Lower bounds from smaller clusters, for d d p̄ π⁻

Four point charges move in continuous three-dimensional space, with H = Σ pᵢ²/2mᵢ + Σᵢ<ⱼ qᵢqⱼ/rᵢⱼ and ħ = 1. Particles 1 to 4 are d, d, p̄, π⁻, with charges +1, +1, −1, −1 and masses 17.75, 17.75, 8.88, 1.321 in muon masses, so that energies are in muonic hartree. Only Coulomb forces act, and nothing decays. E is the bottom of the spectrum, at zero total momentum, with identical particles symmetric in space. Labels such as 13 name groups of particles. Bound E by splitting H.

Bounds are rounded outwards (lower ones down, upper ones up), with the hydrogen molecules' inverse masses rounded down. Gaps, and percentages of them, come from the printed numbers.

If H is split into pieces, E is at least the sum of their ground energies. An attraction −g/r with kinetic energy νk²/2, where the momentum k is conjugate to the separation, has the ground energy −g²/(2ν). An isolated pair has ν = 1/mᵢ + 1/mⱼ:
attracting pairs | g | ν | energy alone
13, 23 | 1 | 1/17.75 + 1/8.88 | −2.959
14, 24 | 1 | 1/17.75 + 1/1.321 | −0.6147

Drop the repulsions (12, 34) and divide each particle's kinetic energy equally among its attractions. Rounded down, the pairs get ν₁₃ = ν₂₃ = 0.08447; ν₁₄ = ν₂₄ = 0.4066, so E ≥ −½[2 × 1/0.08447 + 2 × 1/0.4066] ≥ −14.298. Better, particle 1 gives all to 13; 2 gives all to 23; 3 gives 0.5 to 13 and 0.5 to 23; 4 gives 0.5 to 14 and 0.5 to 24. Then ν₁₃ = ν₂₃ = 0.1126; ν₁₄ = ν₂₄ = 0.3785, and E ≥ −½[2 × 1/0.1126 + 2 × 1/0.3785] ≥ −11.524.

At zero total momentum p₁ can be eliminated, and any combination Σcₙpₙ with cⱼ − cᵢ = 1 (and c₁ = 0) is conjugate to the separation of i and j. A semidefinite program picks
k₁₃ = 0.61p₂ + p₃ + 0.4p₄, ν₁₃ = 0.1448
k₁₄ = 0.07p₂ + 0.05p₃ + p₄, ν₁₄ = 0.419
k₂₃ = −0.61p₂ + 0.39p₃ − 0.21p₄, ν₂₃ = 0.1448
k₂₄ = −0.07p₂ − 0.03p₃ + 0.93p₄, ν₂₄ = 0.419
To three decimals, Σνk² is 0.112p₂² + 0.168p₃² + 0.811p₄² + 0.112p₂·p₃ + 0.112p₂·p₄ + 0.111p₃·p₄, and twice the kinetic energy is 0.113p₂² + 0.169p₃² + 0.813p₄² + 0.113p₂·p₃ + 0.113p₂·p₄ + 0.113p₃·p₄. Unrounded, the latter minus the former is positive semidefinite. So E ≥ −½[2 × 1/0.1448 + 2 × 1/0.419] ≥ −9.293.

A triple can also keep part of a repulsion. Each takes a positive part of the kinetic form, which fixes its three ν (rounded here, with their shares of the isolated values; the rest of each is spent in triples that lack that pair). Its energy is at least inf (hφ)/φ for its Hamiltonian h and any φ > 0 (Barta). Here log φ is a polynomial of 255 terms in compactified distances, and Bernstein expansions verify the infimum. With optimized shares:
134 (and likewise 234): potential −0.24/r₁₃ − 0.67/r₁₄ + 0.5/r₃₄, with ν₁₃ = 0.04500 (27%), ν₁₄ = 0.30997 (38%), ν₃₄ = 0.17975 (21%). Its pair 14 alone would have −0.7241, and the triple is above −0.7308.
123: potential −0.76/r₁₃ − 0.76/r₂₃ + 0.87/r₁₂, with ν₁₃ = 0.1234 (73%), ν₂₃ = 0.1234 (73%), ν₁₂ = 0.0223 (20%). Its pair 13 alone would have −2.340, and the triple is above −2.3623.
124: potential −0.33/r₁₄ − 0.33/r₂₄ + 0.13/r₁₂, with ν₁₄ = 0.3283 (40%), ν₂₄ = 0.3283 (40%), ν₁₂ < 0.0001. Its pair 14 alone would have −0.1659, and the triple is above −0.3542.
So E ≥ −2 × 0.7308 − 2.3623 − 0.3542 ≥ −4.179.

Alternatively, keep all six forces. At each distance R of its nuclei, a hydrogen molecule's electrons lie above the clamped curve W(R), which includes 1/R and is bounded below separately. Let −ε(s) be the resulting lower bound on the nuclear motion sk²/2 + W, so that ε(0) = 1.1746. Let 3 and 4 play the molecule's electrons, with an inverse mass of at least a = 0.1126, and keep only the relative motion of 1 and 2, whose inverse masses, rounded down, add up to ν = 0.11266. Scaling gives s = ν/a ≥ 1, and E ≥ −ε/a = −1.0118/0.1126 ≥ −8.986. Better, give a share θ of the whole potential to this molecule, with a = 0.1126, and the rest to a second, of opposite charges, in which 1 and 2 play the electrons, with inverse mass b = 0.05407. What is left lets the nuclei vibrate with s = (0.11266 − 2b)/a ≥ 0.04 and (0.8696 − 2a)/b ≥ 11. So E ≥ −1.1181θ²/a − 1.0118(1 − θ)²/b, whose maximum, near θ = 0.653, is at least −6.488. The value ε = 1.0118 isn't set by the well, but is all that is proved about W beyond R = 170.

From above, 200 correlated Gaussians give E ≤ −3.754, in ball arithmetic. Relative to that energy:
pieces | E ≥ | gap | seconds
pairs, equal shares | −14.298 | 281% | –
pairs, tuned shares | −11.524 | 207% | –
pairs, mixed momenta | −9.293 | 148% | 0.02
triples | −4.179 | 11% | 82
one hydrogen molecule | −8.986 | 139% | –
two hydrogen molecules | −6.488 | 73% | –
Thus −4.179 ≤ E ≤ −3.754, from the row for triples. Triples close 92% of the gap that pairs leave.

The rest is uncertified. The triples' own trial energies add up to −4.133, so up to about 11% of their gap comes from bounding them, and the rest from the splitting. With the repulsions dropped, the best triples would give about −9.00. In the Gaussian state the repulsion is 2.01 (12) and 1.05 (34), or 55% of the pairs' gap of 5.539. Each triple's mean in that state exceeds its bound. The last column is the loss, relative to |E|, of the best splitting without that triple and its copies.
triple | mean | excess, over all copies | loss without it
134 (×2) | −0.6058 | 0.2500 | 29%
123 | −2.2993 | 0.0630 | 76%
124 | −0.2432 | 0.1110 | 4.8%

The relaxations' optimal ⟨1/r⟩, beside the Gaussian state's:
pairs | coupling | pairs' optimum | triples' optimum | Gaussians
12 | +1 | dropped | 1.2 | 2.01
13, 23 | −1 | 6.91 | 3.7 | 4.13
14, 24 | −1 | 2.39 | 1.3 | 1.15
34 | +1 | dropped | 0.61 | 1.05